A quantum dot of 19 unit cubes in three layers

Layer 1:
A B ·
C D ·
E F ·

Layer 2:
G H ·
I J ·
K L ·

Layer 3:
M · ·
N O P
Q R S

Layers are stacked along z, with x to the right and y up the page. Bound the lowest eigenvalue λ of the continuum −∇² in the union of A to S, with ψ = 0 on its surface. Which shared faces matter most to the lower bound?

Bounds are rounded outwards (lower ones down, upper ones up). Gaps and losses come from the printed bounds.

Enlarging the dot lowers λ, so the enclosing 3×3×3 box gives λ ≥ π²(1/9 + 1/9 + 1/9) ≥ 3.289. The ball of the same volume 19, with a radius just under 1.6554, lies lower too (Faber–Krahn), so λ ≥ π²/1.6554² ≥ 3.601. Along a wall-to-wall chord of length ℓ, the kinetic energy is at least π²/ℓ² per unit probability. Summed over the axis-parallel chords through a point, 1/ℓ² is 1/9 + 1/9 + 1/9 = 1/3 in N and Q; 1/9 + 1/9 + 1/4 = 17/36 in A, C, D, E, F, G, I, J, K, L, O and R; 1/9 + 1/4 + 1/4 = 11/18 in B and H; 1/9 + 1/9 + 1 = 11/9 in M; 1/9 + 1/4 + 1 = 49/36 in P and S. So λ ≥ π²/3 ≥ 3.289.

A plane section, which costs at least its own lowest level (certified separately), can replace two of the chords. Each cube then pays for its section and for the chord normal to it.

normal | sections and their lower bounds | a cheapest cube | λ ≥
x | ACEGIKMNQ 2.19; BDFHJLOR 2.72; PS 12.33 | N: 2.19 + π²/9 | 3.28
y | CDIJNOP, EFKLQRS 3.47; ABGHM 4.69 | C: 3.47 + π²/9 | 4.56
z | MNOPQRS 3.47; ABCDEF, GHIJKL 3.56 | M: 3.47 + π²/9 | 4.56

The inscribed 2×3×2 box ABCDEFGHIJKL gives λ ≤ 11π²/18 ≤ 6.032. A better trial state mixes the normalized ground states of three boxes, each extended by zero: u₁ on ABCDEFGHIJKL (2×3×2, level 6.032), u₂ on CDEFIJKLNOQR (2×2×3, level 6.032) and u₃ on ACEGIKMNQ (1×3×3, level 12.07). Where they overlap, (∫uᵢuⱼ, ∫∇uᵢ·∇uⱼ) is (0.656, 3.06) for u₁u₂; (0.486, 2.27) for u₁u₃ and u₂u₃. These are rounded to the safe side, and ψ = 10u₁ + 10u₂ + u₃ has ∫ψ² ≥ 351.64 and ∫|∇ψ|² ≤ 1921.27, so λ ≤ 5.464.

Hersch's method gives each shared face its own number p, and adds p∫ψ² over that face to the energy on one side and −p∫ψ² on the other, which changes nothing in total. Each cube then separates into intervals with these Robin coefficients at their ends (∞ at walls), and λ is at least the lowest cube's level. The table gives each interval's two coefficients and its ground state, with rounded constants and coordinates measured within the cube, and adds up the exact levels, each rounded down.

cube | x ends: ground state | y | z | level ≥
A | (∞, −0.1): sin(1.50x) | (−0.6, ∞): sin(1.05(1−y)) | (∞, −0.4): sin(1.26z) | 2.26 + 1.10 + 1.59 = 4.95
B | (0.1, ∞): sin(1.63(1−x)) | (−0.6, ∞): sin(1.05(1−y)) | (∞, −0.6): sin(1.05z) | 2.66 + 1.10 + 1.10 = 4.86
C | (∞, 0.1): sin(1.63x) | (0.6, 0.6): cos(1.04y − 0.52) | (∞, −0.6): sin(1.05z) | 2.66 + 1.08 + 1.10 = 4.84
D | (−0.1, ∞): sin(1.50(1−x)) | (0.5, 0.6): cos(1.00y − 0.46) | (∞, −0.4): sin(1.26z) | 2.26 + 1.00 + 1.59 = 4.85
E | (∞, 0): sin(πx/2) | (∞, −0.6): sin(1.05y) | (∞, −0.5): sin(1.17z) | 2.46 + 1.10 + 1.35 = 4.91
F | (0, ∞): cos(πx/2) | (∞, −0.5): sin(1.17y) | (∞, −0.6): sin(1.05z) | 2.46 + 1.35 + 1.10 = 4.91
G | (∞, 0.2): sin(1.69x) | (−0.8, ∞): sin(0.759(1−y)) | (0.4, 1.7): cos(1.25z − 0.31) | 2.85 + 0.57 + 1.55 = 4.97
H | (−0.2, ∞): sin(1.43(1−x)) | (−1.2, ∞): sinh(0.790(1−y)) | (0.6, ∞): sin(1.88(1−z)) | 2.05 − 0.63 + 3.53 = 4.95
I | (∞, 0): sin(πx/2) | (0.4, 0.8): cos(1.03y − 0.37) | (0.6, 0.9): cos(1.15z − 0.48) | 2.46 + 1.06 + 1.31 = 4.83
J | (0, ∞): cos(πx/2) | (0.5, 1.2): cos(1.19y − 0.40) | (0.4, 0.7): cos(0.995z − 0.38) | 2.46 + 1.41 + 0.99 = 4.86
K | (∞, −0.1): sin(1.50x) | (∞, −0.4): sin(1.26y) | (0.5, 0.6): cos(1.00z − 0.46) | 2.26 + 1.59 + 1.00 = 4.85
L | (0.1, ∞): sin(1.63(1−x)) | (∞, −0.5): sin(1.17y) | (0.6, 0.3): cos(0.905z − 0.59) | 2.66 + 1.35 + 0.81 = 4.82
M | (∞, ∞): sin(πx) | (−1.7, ∞): sinh(1.55(1−y)) | (−1.7, ∞): sinh(1.55(1−z)) | 9.86 − 2.42 − 2.42 = 5.02
N | (∞, 0.3): sin(1.74x) | (0.4, 1.7): cos(1.25y − 0.31) | (−0.9, ∞): sin(0.542(1−z)) | 3.03 + 1.55 + 0.29 = 4.87
O | (−0.3, 2.8): sin(0.938(1−x) + 0.32) | (0.4, ∞): sin(1.79(1−y)) | (−0.7, ∞): sin(0.921(1−z)) | 0.87 + 3.20 + 0.84 = 4.91
P | (−2.8, ∞): sinh(2.78(1−x)) | (0.2, ∞): sin(1.69(1−y)) | (∞, ∞): sin(πz) | −7.72 + 2.85 + 9.86 = 4.99
Q | (∞, −0.1): sin(1.50x) | (∞, −0.4): sin(1.26y) | (−0.6, ∞): sin(1.05(1−z)) | 2.26 + 1.59 + 1.10 = 4.95
R | (0.1, 2.6): sin(1.22(1−x) + 0.44) | (∞, −0.4): sin(1.26y) | (−0.3, ∞): sin(1.35(1−z)) | 1.47 + 1.59 + 1.82 = 4.88
S | (−2.6, ∞): sinh(2.57(1−x)) | (∞, −0.2): sin(1.43y) | (∞, ∞): sin(πz) | −6.61 + 2.05 + 9.86 = 5.30

Hence λ ≥ 4.82, set by L, which beats the planes' 4.56. Subdividing tightens this. Each row below uses the optimal p on its grid for the lower bound, and Rayleigh–Ritz with piecewise triquadratic functions for the upper one. Graded parts grow as 1:3:5 from both ends.

parts per side | numbers p | functions | lower | upper | gap/upper | time
1 | 33 | 73 | 4.88 | 5.11 | 4.5% | 20 ms
2 equal | 360 | 867 | 4.95 | 5.06 | 2.2% | 70 ms
4 equal | 3264 | 8263 | 4.994 | 5.046 | 1.0% | 1.3 s
4 graded | 3264 | 8263 | 5.007 | 5.043 | 0.71% | 1.4 s
6 graded | 11448 | 29483 | 5.022 | 5.041 | 0.38% | 14 s

The undivided cubes give 4.889 with optimal p. Here one face at a time is held at p = 0, a plain Neumann cut, and the others are re-optimized.

face | size of its best p | λ ≥ | loss
H–J | 1.13 | 4.760 | 0.129
G–I | 0.90 | 4.790 | 0.099
I–N | 0.85 | 4.795 | 0.094
J–O | 0.78 | 4.805 | 0.084
O–P | 2.80 | 4.822 | 0.067
R–S | 2.70 | 4.836 | 0.053
M–N | 1.74 | 4.839 | 0.050
G–M | 1.69 | 4.843 | 0.046
C–I | 0.51 | 4.843 | 0.046
D–J | 0.49 | 4.848 | 0.041
I–K | 0.46 | 4.850 | 0.039
J–L | 0.44 | 4.852 | 0.037
K–Q | 0.64 | 4.867 | 0.022
A–C | 0.66 | 4.867 | 0.022

No other face costs more than the last row. The largest p, 2.80 at O–P, isn't the most needed: its two cubes hold 3.9% of the best trial state, and those of H–J hold 21%.